A sum of squares for two coupled anharmonic coordinates

A particle in two dimensions has H = −∇² + V with V = 9x⁴ + 4x²y² + y² (ħ²/2m = 1). E₀ is its lowest energy. Enclose E₀ between a sum of squares and a Gaussian.

Bounds are rounded outwards (lower ones down, upper ones up). Gaps and percentages come from the rounded numbers as printed.

For any real vector field W, H = ΣAᵢ†Aᵢ + U with Aᵢ = ∂ᵢ + Wᵢ and U = V + div W − |W|². So E₀ ≥ min U.

W = (x, y) has div W = 2 and |W|² = x² + y², so
  U = 9x⁴ + 4x²y² − x² + 2
    = 9(x² − 1/18)² + 4x²y² + 71/36
and E₀ ≥ 71/36 > 1.97.

W = (2x, y) has div W = 3 and |W|² = 4x² + y², so
  U = 9x⁴ + 4x²y² − 4x² + 3
    = 9(x² − 2/9)² + 4x²y² + 23/9
and E₀ ≥ 23/9 > 2.55.

Upper bound. Let ψ² be Gaussian with variances (α, β) and mean 0, so that its kinetic energy is 1/(4α) + 1/(4β). Here ⟨V⟩ = 27α² + 4αβ + β. With α = 1/6 and β = 1/3, E₀ ≤ (3/2 + 3/4) + (3/4 + 2/9 + 1/3) = 32/9 < 3.56.

So 2.55 ≤ E₀ ≤ 3.56, a gap of 29% of the zero-point energy. Numerically (uncertified) E₀ ≈ 3.489. On the same scale the lower bounds 1.97 and 2.55 miss it by 44% and 27%, and the upper by 2.0%.